Contact forces on a line: energy bounds for ABC with masses 4 : 1 : 3

Particles on a continuous line, at zero total momentum, have H = Σpᵢ²/2mᵢ − Σgᵢⱼ δ(xᵢ − xⱼ), with ħ = 1, masses m_A = 4, m_B = 1 and m_C = 3, and couplings g_AC = 1, g_BC = 2 and g_AB = 1, 2 or 5. Bound the bottom E of the spectrum of ABC, and test its stability.

Bounds given as decimals are rounded outwards (lower ones down, upper ones up), and decimal values of ε down. Percentages come from the printed numbers.

Pairs. If the kinetic energy is shared out as Σaᵢⱼpᵢⱼ², with pᵢⱼ conjugate to xᵢ − xⱼ, each attractive pair contributes at least −g²/4a. With μ the reduced mass, the naive a = 1/(4μ) drops the pairs' overall motion, and Hall and Post's a = (mᵢ + mⱼ)/(2μΣm) does not. Their optimized version also mixes spectators' momenta into each pᵢⱼ (particles are numbered alphabetically). Percentages are gaps to the best upper bound, relative to its size.
For g_AB = 1, the attractive pairs AB, AC and BC get a = (5/16, 7/48, 1/3) and E ≥ −4/5 − 12/7 − 3 = −193/35 (53%), or a = (25/64, 49/192, 1/3) and E ≥ −16/25 − 48/49 − 3 ≥ −4.620 (29%). With p₁₂ = (p₁ − p₂)/2 + (1/8)p₃, p₁₃ = (p₁ − p₃)/2 − (1/10)p₂ and p₂₃ = (p₂ − p₃)/2 − (3/14)p₁, the shares can be a = (0.2830, 0.2092, 0.5226), rounded down, and E ≥ −3.992 (11%).
For g_AB = 2, the attractive pairs AB, AC and BC get a = (5/16, 7/48, 1/3) and E ≥ −16/5 − 12/7 − 3 = −277/35 (47%), or a = (25/64, 49/192, 1/3) and E ≥ −64/25 − 48/49 − 3 ≥ −6.540 (21%). With p₁₂ = (p₁ − p₂)/2 + (5/32)p₃, p₁₃ = (p₁ − p₃)/2 + (1/24)p₂ and p₂₃ = (p₂ − p₃)/2 − (2/17)p₁, the shares can be a = (0.42258, 0.17853, 0.43229), rounded down, and E ≥ −6.081 (13%).
For g_AB = 5, the attractive pairs AB, AC and BC get a = (5/16, 7/48, 1/3) and E ≥ −20 − 12/7 − 3 = −173/7 (66%), or a = (25/64, 49/192, 1/3) and E ≥ −16 − 48/49 − 3 = −979/49 (34%). With p₁₂ = (p₁ − p₂)/2 + (1/5)p₃, p₁₃ = (p₁ − p₃)/2 + (2/7)p₂ and p₂₃ = (p₂ − p₃)/2 + (1/9)p₁, the shares can be a = (0.5725, 0.1246, 0.3091), rounded down, and E ≥ −16.16 (8.2%).

Orderings. Cut space into the orderings of the particles, and split each contact's g into shares y and y′ for the two orderings that meet there. In one ordering, give the particles numbers u that step up by y from left to right. Completing the squares |∂ᵢΨ + 2mᵢuᵢΨ|², with Σmu shifted to 0, absorbs those shares and leaves the energy ε = −2[Σmu² − (Σmu)²/Σm], so E ≥ min ε. One choice is y = g/2. Another is Barta's, 2mᵢuᵢ = −∂ᵢ ln ψ for ψ = exp(−Σκᵢⱼ|xᵢ − xⱼ|) with κ = μg, and then ε is ψ's local energy. Mirror images are counted together.
For g_AB = 1, κ = 4/5 (AB), 12/7 (AC) and 3/2 (BC).
ordering | ε for y = g/2 | 2mu from ψ | its ε
ABC | −31/4 | −88/35, −7/10, 45/14 | −193/70
ACB | −15/4 | −88/35, 3/14, 23/10 | −241/70
BAC | −7/4 | −23/10, −32/35, 45/14 | −313/70
Halving is limited by ABC, where u = (0, 1/2, 3/2) and E ≥ −2[7 − 5²/8] = −31/4 (116%). Barta's choice is limited by BAC, and gives E ≥ −313/70 (24%).
For g_AB = 2, κ = 8/5 (AB), 12/7 (AC) and 3/2 (BC).
ordering | ε for y = g/2 | 2mu from ψ | its ε
ABC | −55/4 | −116/35, 1/10, 45/14 | −31/10
ACB | −15/4 | −116/35, 3/14, 31/10 | −433/70
BAC | −55/16 | −31/10, −4/35, 45/14 | −457/70
Halving is limited by ABC, where u = (0, 1, 2) and E ≥ −2[13 − 7²/8] = −55/4 (155%). Barta's choice is limited by BAC, and gives E ≥ −457/70 (21%).
For g_AB = 5, κ = 4 (AB), 12/7 (AC) and 3/2 (BC).
ordering | ε for y = g/2 | 2mu from ψ | its ε
ABC | −175/4 | −40/7, 5/2, 45/14 | −125/14
ACB | −15/4 | −40/7, 3/14, 11/2 | −269/14
BAC | −55/4 | −11/2, 16/7, 45/14 | −35/2
Halving is limited by ABC, where u = (0, 5/2, 7/2) and E ≥ −2[43 − 13²/8] = −175/4 (193%). Barta's choice is limited by ACB, and gives E ≥ −269/14 (29%).

Best shares. Maximizing min ε, with y + y′ ≥ g at each contact, is a convex problem, whose solution is rounded here. The last column compares its multipliers with the orderings' probabilities in the best one-term trial state, each rounded so that they add up to 1. For g_AB = 1:
ordering | y | ε | probability
ABC | 0.079, 0.917 | −3.613 | 0.245 / 0.268
ACB | 0.409, 1.083 | −3.608 | 0.390 / 0.403
BAC | 0.921, 0.591 | −3.611 | 0.365 / 0.329
So E ≥ −3.613, and with six decimals in y, E ≥ −3.611 (0.50%, 0.05 s).
For g_AB = 2:
ordering | y | ε | probability
ABC | 0.632, 0.626 | −5.442 | 0.246 / 0.293
ACB | 0.465, 1.374 | −5.447 | 0.365 / 0.343
BAC | 1.368, 0.535 | −5.447 | 0.389 / 0.364
So E ≥ −5.447, and with six decimals in y, E ≥ −5.446 (1.1%, <0.01 s).
For g_AB = 5:
ordering | y | ε | probability
ABC | 2.26, −0.44 | −15.19 | 0.281 / 0.338
ACB | 0.64, 2.44 | −15.19 | 0.293 / 0.253
BAC | 2.74, 0.36 | −15.11 | 0.426 / 0.409
So E ≥ −15.19, and with six decimals in y, E ≥ −15.16 (1.5%, 0.01 s).

Upper bounds. The state exp(−Σ c × gap between neighbours) is continuous if each rate c depends only on the two groups that the gap separates, and an ordering then has weight Π1/c, as does its mirror image.
For g_AB = 1, ψ has c = 88/35 (A|BC), 23/10 (B|AC) and 45/14 (C|AB), and the weighted mean of its ε gives E ≤ −3.568. Rates (2.7, 2.2, 3.3) give −3.582, and a sum of six such terms gives −3.593 (1.0 s).
For g_AB = 2, ψ has c = 116/35 (A|BC), 31/10 (B|AC) and 45/14 (C|AB), and the weighted mean of its ε gives E ≤ −5.310. Rates (3.6, 2.9, 3.4) give −5.360, and a sum of six such terms gives −5.385 (0.4 s).
For g_AB = 5, ψ has c = 40/7 (A|BC), 11/2 (B|AC) and 45/14 (C|AB), and the weighted mean of its ε gives E ≤ −14.61. Rates (6.3, 5.2, 3.9) give −14.84, and a sum of six such terms gives −14.93 (0.7 s).

Result. The same method bounds the fragments, whose energies are the break-up thresholds. For g_AB = 1, −3.611 ≤ E ≤ −3.593. The thresholds obey E(BC) ≥ −3/2, E(AC) ≥ −6/7 and E(AB) ≥ −2/5, so ABC is stable by at least 2.0. For g_AB = 2, −5.446 ≤ E ≤ −5.385. The thresholds obey E(AB) ≥ −8/5, E(BC) ≥ −3/2 and E(AC) ≥ −6/7, so ABC is stable by at least 3.7. For g_AB = 5, −15.16 ≤ E ≤ −14.93. The thresholds obey E(AB) ≥ −10, E(BC) ≥ −3/2 and E(AC) ≥ −6/7, so ABC is stable by at least 4.9.